Rydberg blockade on a king's graph with vacancies (13 atoms), at detuning Δ = 1.5

13 atoms sit on a square grid of spacing 1 (dots are empty):
  1  .  2  3  .
  4  5  6  7  8
  .  9  . 10 11
  .  . 12 13  .
A radius of 1.6 blockades 27 pairs. No such pair may be doubly excited. In units of half the Rabi frequency, H = −Σ σˣᵢ − Δk on the allowed configurations, where k counts excited atoms and Δ = 1.5. Bound the lowest energy E₀.

Bounds, including those on Hψ/ψ, ⟨k⟩ and the cliques' levels, are rounded outwards (lower ones down, upper ones up). Widths come from the printed bounds.

Keeping the blockade only inside the cliques {1,4,5}, {2,3,6,7}, {8}, {9,12}, {10,11,13} enlarges the space, which can only lower the energy. Each clique is then a superatom whose drive grows as √size, with lowest level −(1.5 + √(2.25 + 4×4))/2 > −2.887, −(1.5 + √(2.25 + 4×3))/2 > −2.638, −(1.5 + √(2.25 + 4×2))/2 > −2.351 and −(1.5 + √(2.25 + 4×1))/2 = −2, so E₀ ≥ −2.887 − 2×2.638 − 2.351 − 2 = −12.514.

Off-diagonal elements are ≤ 0, so E₀ ≥ min Hψ/ψ for any ψ > 0 (Barta). The N(k) configurations with k excitations leave at most F(k) atoms free to be excited. Take ψ = 0.97ᵏ. Then Hψ/ψ (last column) is lowest for an excited set that leaves the most free:
k | N | such a set | its free atoms | F | −k/0.97 − 1.5k − 0.97F ≥
0 | 1 | {} | {1…13} | 13 | −12.61
1 | 13 | {1} | {2,3,6…13} | 10 | −12.24
2 | 51 | {1,9} | {2,3,7,8,10,11,13} | 7 | −11.86
3 | 68 | {1,2,9} | {8,10,11,13} | 4 | −11.48
4 | 25 | {1,2,8,9} | {13} | 1 | −11.1
5 | 1 | {1,2,8,9,13} | {} | 0 | −12.66
So this ψ gives E₀ ≥ −12.66. From above, ψ = 1ᵏ weights the rows by N×1ᵏ ≈ 1, 13, 51, 68, 25, 1. The unrounded weights give ⟨k⟩ ≥ 2.666, so E₀ ≤ −(1.5 + 2/1)⟨k⟩ ≤ −9.33.

Now let ψ be any function of k. Barta gives E₀ ≥ −11.55 if every ratio r(k) = ψ(k+1)/ψ(k) has F(k)r(k) ≤ 11.55 − 1.5k − k/r(k−1). Rounding each down:
  r(0) = 11.55/13 → 0.888
  r(1) = (11.55 − 1.5 − 1/0.888)/10 → 0.892
  r(2) = (11.55 − 3 − 2/0.892)/7 → 0.901
  r(3) = (11.55 − 4.5 − 3/0.901)/4 → 0.93
  r(4) = (11.55 − 6 − 4/0.93)/1 → 1.248
and finally 11.55 − 7.5 − 5/1.248 ≈ 0.044 ≥ 0. This is a tridiagonal eigenproblem with squared off-diagonals (k+1)F(k) = 13, 20, 21, 16, 5. Rayleigh's upper bound replaces F(k) by its mean (k+1)N(k+1)/N(k), giving 13, 2²×51/13 ≈ 15.7, 3²×68/51 ≈ 12.0, 4²×25/68 ≈ 5.88, 5²×1/25 ≈ 1.00.

Or each excited atom brings its own factor:
atoms | neighbours | factor | true occupation ≈
1 | 1: {4,5} | 1.33 | 0.76
4 | 4: {1,5,9} | 0.64 | 0.02
12 | 12: {9,10,13} | 0.87 | 0.03
13 | 13: {10,11,12} | 1.27 | 0.69
2 | 2: {3,5,6,7} | 1.23 | 0.69
3 | 3: {2,6,7,8} | 0.71 | 0.02
8 | 8: {3,7,10,11} | 1.23 | 0.67
9 | 9: {4,5,6,12} | 1.33 | 0.69
11 | 11: {7,8,10,13} | 0.87 | 0.03
5 | 5: {1,2,4,6,9} | 0.59 | 0.002
6 | 6: {2,3,5,7,9,10} | 0.64 | 0.02
7 | 7: {2,3,6,8,10,11} | 0.32 | 0.01
10 | 10: {6,7,8,11,12,13} | 0.4 | 0.01
Of the 159 configurations, none is worse than the first of these three:
  none excited, all free: −2×1.33 − 2×1.23 − 0.71 − 2×0.64 − 0.59 − 0.32 − 0.4 − 2×0.87 − 1.27 ≥ −11.430
  {4,6,11,12} excited, none free: −6 − 2/0.64 − 2/0.87 ≥ −11.424
  {1,2,8,9,13} excited, none free: −7.5 − 2/1.33 − 2/1.23 − 1/1.27 ≥ −11.418
So E₀ ≥ −11.430, against −12.66 with one factor.

Barta's and Rayleigh's bounds, each optimized separately, with parameters counted after symmetry and widths relative to the 2.6763 that driving provably gains below −7.5:
  ψ(k), from the two tridiagonal eigenvalues (5 parameters): [−11.5451, −9.4521], 78%
  a factor per excited atom (13 parameters): [−11.4199, −10.1494], 47%
  × a function of k (17 parameters): [−10.7171, −10.1581], 21%
  × a factor per free atom (29 parameters, 0.1 s): [−10.3065, −10.1733], 5.0%
  × pair factors at distance 2 in the blockade graph (50 parameters, 0.1 s): [−10.2398, −10.1743], 2.4%
  eigenvector (all 159 configurations): [−10.1764, −10.1763]

Elsewhere ψ(k) gives [−2.80, −2.60] at Δ = −4, [−7.52, −6.17] at Δ = 0, [−13.24, −11.08] at Δ = 2 and [−100.26, −100.05] at Δ = 20. For large Δ the ends approach −5Δ − 5/Δ and −5Δ − 1.00/Δ.